Partition function of an Ising spin glass on the complete bipartite graph K(4,6)

Spins σ = ±1 on sites a to j have H = −ΣJσσ′ over 24 bonds.
J = 1: af, aj, be, bh, ce, cf, cg, dh
J = −1: ae, ah, bf, bg, ch, cj
J = 3: ai, bi, ci, dg
J = −3: ag, bj, de, df, di, dj
Bound ln Z at kT = 3.

Bounds are rounded outwards (lower ones down, upper ones up), and the gaps between them come from the printed numbers.

As a trial state, keep only the tree ag, ah, ai, bi, ci, de, df, dg, dj. Correlations multiply along it, with t₁ = tanh(1/3) = 0.3215 and t₃ = tanh(1) = 0.7616, so the other bonds' J⟨σσ⟩ are: ae via gd, −t₃³; af via gd, t₃³; aj via gd, t₃³; be via iagd, t₃⁵; bf via iagd, −t₃⁵; bg via ia, t₃³; bh via ia, −t₁t₃²; bj via iagd, −3t₃⁵; ce via iagd, t₃⁵; cf via iagd, t₃⁵; cg via ia, −t₃³; ch via ia, t₁t₃²; cj via iagd, −t₃⁵; dh via ga, t₁t₃²; di via ga, 3t₃³. Gibbs–Bogoliubov adds (t₁t₃² + 4t₃³ − 2t₃⁵)/T to 10 ln 2 + 8 ln cosh(1) + ln cosh(1/3), so ln Z ≥ 10.936. Retuning the tree's correlations gives 11.323, with ah moving most, to −0.63.

If a random tree contains each bond with probability ρ, then H is the mean of tree models with couplings J/ρ, and convexity bounds ln Z from above. With the three trees
ae, be, bi, cf, cg, ci, cj, dg, dh
af, ag, ai, bf, bj, ce, ch, de, dj
ah, aj, bg, bh, ci, de, df, di, dj
equally likely, ln Z ≤ 10 ln 2 + (14/3) ln cosh(1) + (7/3) ln cosh(3) + 2 ln cosh(3/2) ≤ 16.056. Weighting all spanning trees by Π|J| makes ρ = |J| times the effective resistance: it runs from about 0.23 on aj to 127/220 on de. The unrounded values give 15.812.

Any n sites can hold Σρ ≤ n − 1, and within that limit the best ρ evens out |J|/ρ. Taking the densest part each time, and then contracting it, gives the bonds among a, b, c, d, e, f, g, i, j, with Σ|J| = 40 for eight tree bonds; then ah, bh, ch, dh, with Σ|J| = 4 for one tree bond. So ln Z ≤ 10 ln 2 + 8 ln cosh(5/3) + ln cosh(4/3) ≤ 15.708, whatever the signs.

Splitting Z by the relative signs of some spins merges them into one, which feels the sum of their fields. Each line bounds one branch's ln Z with its own best ρ, after any constant ΣJσσ′/T among the merged spins.
b = d: field −2e − 4f + 2g + 2h − 6j; 9 ln 2 + ln cosh(2) + 7 ln cosh(4/3) ≤ 12.515
b = −d: field 4e + 2f − 4g + 6i; 9 ln 2 + ln cosh(2) + 4 ln cosh(5/3) + ln cosh(4/3) + 2 ln cosh(2/3) ≤ 12.720
b = d = c: field −e − 3f + 3g + h + 3i − 7j; 8 ln 2 + ln cosh(7/3) + 3 ln cosh(13/9) + ln cosh(4/3) + 2 ln cosh(2/3) ≤ 10.734
b = d = −c: field −3e − 5f + g + 3h − 3i − 5j; 8 ln 2 + 2 ln cosh(5/3) + 5 ln cosh(4/3) ≤ 11.100
b = −d = c: field 5e + 3f − 3g − h + 9i − j; 8 ln 2 + ln cosh(3) + 3 ln cosh(5/3) + ln cosh(4/3) + 2 ln cosh(2/3) ≤ 12.003
b = −d = −c: field 3e + f − 5g + h + 3i + j; 8 ln 2 + ln cosh(5/3) + 2 ln cosh(3/2) + ln cosh(4/3) + 3 ln cosh(2/3) ≤ 9.595
b = d = c = a: field −2e − 2f + 6i − 6j; 7 ln 2 + 2 ln cosh(2) + 2 ln cosh(2/3) ≤ 7.917
b = d = c = −a: field −4f + 6g + 2h − 8j; 7 ln 2 + ln cosh(8/3) + ln cosh(2) + ln cosh(4/3) + ln cosh(2/3) ≤ 9.071
b = d = −c = a: field −4e − 4f − 2g + 2h − 4j; 7 ln 2 + 3 ln cosh(4/3) + 2 ln cosh(2/3) ≤ 7.390
b = d = −c = −a: field −2e − 6f + 4g + 4h − 6i − 6j; 7 ln 2 + 3 ln cosh(2) + 2 ln cosh(4/3) + ln cosh(2/3) ≤ 10.450
b = −d = c = a: field 4e + 4f − 6g − 2h + 12i; 7 ln 2 + ln cosh(4) + ln cosh(2) + 2 ln cosh(4/3) + ln cosh(2/3) ≤ 11.107
b = −d = c = −a: field 6e + 2f + 6i − 2j; 7 ln 2 + 2 ln cosh(2) + 2 ln cosh(2/3) ≤ 7.917
b = −d = −c = a: field 2e + 2f − 8g + 6i + 2j; 7 ln 2 + ln cosh(8/3) + ln cosh(2) + 3 ln cosh(2/3) ≤ 8.778
b = −d = −c = −a: field 4e − 2g + 2h; 7 ln 2 + ln cosh(4/3) + 2 ln cosh(2/3) ≤ 5.975
The table sums Z over the branches, giving each its own retuned tree for the lower bound. The spins are picked greedily for the upper bound, in an untimed search. Gaps are relative to ln Z − 10 ln 2, which by enumeration is 4.795.
spins merged | ln Z ≥ | ln Z ≤ | gap | time
bd | 11.635 | 13.316 | 35% | 0.1 s
bdc | 11.681 | 12.578 | 19% | 0.1 s
bdca | 11.726 | 11.727 | 0.021% | 0.02 s

Of 90 rings of 4 bonds, 48 are frustrated. Enumeration gives the levels −28 (×6), −24 (×6), −20 (×24), −16 (×62), … and ln Z = 11.726. Bethe's choice ρ = 1 gives 12.033, which the bounds already show to be too high. At other temperatures, without branching, ln Z is bounded as follows.
T | tree ≥ | exact | reweighted ≤
12 | 7.18 | 7.29 | 7.67
6 | 8.00 | 8.31 | 9.65
3/2 | 20.14 | 20.55 | 30.05
3/4 | 38.72 | 39.13 | 59.36